Ground-state phase diagram of the 4-state Potts model on the flattened diamond lattice

The infinite flattened diamond lattice has sites (0,0,0), (1,1,1), repeated with periods (0,0,4), (2,0,2) and (0,2,2), with metric R² = 7x² + 7y² + z². Each site has one of 4 colours s, and H = Σ J δ(sᵢ, sⱼ), counting each pair once, with couplings labelled by symmetry class.

class | R² | example | pairs per site
1 | 15 | (0,0,0) to (1,1,1) | 2
2 | 16 | (0,0,0) to (0,0,4) | 1
3 | 23 | (0,0,0) to (−1,1,3) | 2

Bound the ground-state energy per site, E₀, for all real J₁, J₂ and J₃.

With spatial averages P = ⟨δ(sᵢ, sⱼ)⟩, the energy per site is E = 2J₁P₁ + J₂P₂ + 2J₃P₃. An inequality that holds in every state of a small cluster can be averaged over all the cluster's symmetry images. That makes it a linear constraint on these moments in any configuration, periodic or not. Below, a, b, c, … are the values on a cluster's sites, in order, and brackets give the classes of their pairs.

On the triangle a (0,0,0), b (1,1,1), c (0,0,4) [ab in class 1; ac in 2; bc in 3], weights −1, 1, 1 give ⟨Σ N²⟩ = 3 − 2P₁ − 2P₂ + 2P₃ ≥ 1, or L₁ = 1 − P₁ − P₂ + P₃ ≥ 0. Here N is the total weight of the sites of one colour, and 4 integers with a given sum have the least Σ N² when as equal as possible.
On the sites of L₁, weights 1, −1, 1 give ⟨Σ N²⟩ = 3 − 2P₁ + 2P₂ − 2P₃ ≥ 1, or L₂ = 1 − P₁ + P₂ − P₃ ≥ 0.
On the sites of L₁, weights 1, 1, −1 give ⟨Σ N²⟩ = 3 + 2P₁ − 2P₂ − 2P₃ ≥ 1, or L₃ = 1 + P₁ − P₂ − P₃ ≥ 0.
On the tetrahedron a (2,0,2), b (1,1,1), c (0,0,0), d (1,−1,−1) [ab, bc, cd in 1; da in 3], one of a = b, b = c, c = d, d ≠ a must fail. Their failure rates obey 3(1 − P₁) + (P₃) ≥ 1, or L₄ = 2 − 3P₁ + P₃ ≥ 0.

These, with the obvious P₁ ≥ 0, P₂ ≥ 0 and P₃ ≥ 0, enclose a polytope with 7 vertices. As E is linear, its least value at a vertex bounds E₀ from below.

vertex | k with Lₖ = 0 | P₁ | P₂ | P₃ | E
I | 1, 2, 3, 4 | 1 | 1 | 1 | 2J₁ + J₂ + 2J₃
II | 1, 3 | 0 | 1 | 0 | J₂
III | 2, 4 | 3/4 | 0 | 1/4 | (3J₁ + J₃)/2
IV | – | 0 | 0 | 0 | 0
V | 1, 4 | 2/3 | 1/3 | 0 | (4J₁ + J₂)/3
VI | 2, 3 | 0 | 0 | 1 | 2J₃
VII | 4 | 2/3 | 0 | 0 | 4J₁/3

Periodic structures realize these:
I: colour 1 everywhere.
II: colour 1 where x ≡ 1 mod 2; otherwise colour 2 (2-site cell).
III: colour 1 where x + y − z ≡ 0, 1 mod 8; otherwise colour 2 (4-site cell).
IV: colour 1 where x + y − z ≡ 0 mod 8; colour 2 for 4; colour 3 for 5; otherwise colour 4 (4-site cell).
V: colour 1 where z ≡ 0, 1, 2 mod 6; otherwise colour 2 (6-site cell).
VI: colour 1 where z ≡ 0 mod 3; colour 2 for 2; otherwise colour 3 (6-site cell).
VII: colour 1 where z ≡ 0, 1, 11 mod 12; colour 2 for 2, 3, 4; colour 3 for 5, 6, 7; otherwise colour 4 (12-site cell).

As all 7 are realized, the bound is always exact. A realized vertex is a ground state wherever no adjacent vertex (in brackets) is lower:
I: J₁ + J₃ ≤ 0 (II), J₁ + 2J₂ + 3J₃ ≤ 0 (III), J₁ + J₂ + 3J₃ ≤ 0 (V), 2J₁ + J₂ ≤ 0 (VI).
II: J₁ + J₃ ≥ 0 (I), J₂ ≤ 0 (IV), 2J₁ ≥ J₂ (V), 2J₃ ≥ J₂ (VI).
III: J₁ + 2J₂ + 3J₃ ≥ 0 (I), J₃ ≥ J₁ (VI), J₁ + 3J₃ ≤ 0 (VII).
IV: J₂ ≥ 0 (II), J₃ ≥ 0 (VI), J₁ ≥ 0 (VII).
V: J₁ + J₂ + 3J₃ ≥ 0 (I), J₂ ≥ 2J₁ (II), J₂ ≤ 0 (VII).
VI: 2J₁ + J₂ ≥ 0 (I), J₂ ≥ 2J₃ (II), J₁ ≥ J₃ (III), J₃ ≤ 0 (IV).
VII: J₁ + 3J₃ ≥ 0 (III), J₁ ≤ 0 (IV), J₂ ≥ 0 (V).

The last table starts from the box in which each moment has its own range, and admits the Lₖ by cluster size. It counts the region's vertices and those that a structure realizes. The searches whose results were kept took under 0.01 s, with candidate clusters and inequalities already listed.

inequalities | vertices | realized | relative volume
none | 8 | 4 | 2.14
up to 3 sites | 5 | 4 | 1.07
up to 4 sites | 7 | 7 | 1.00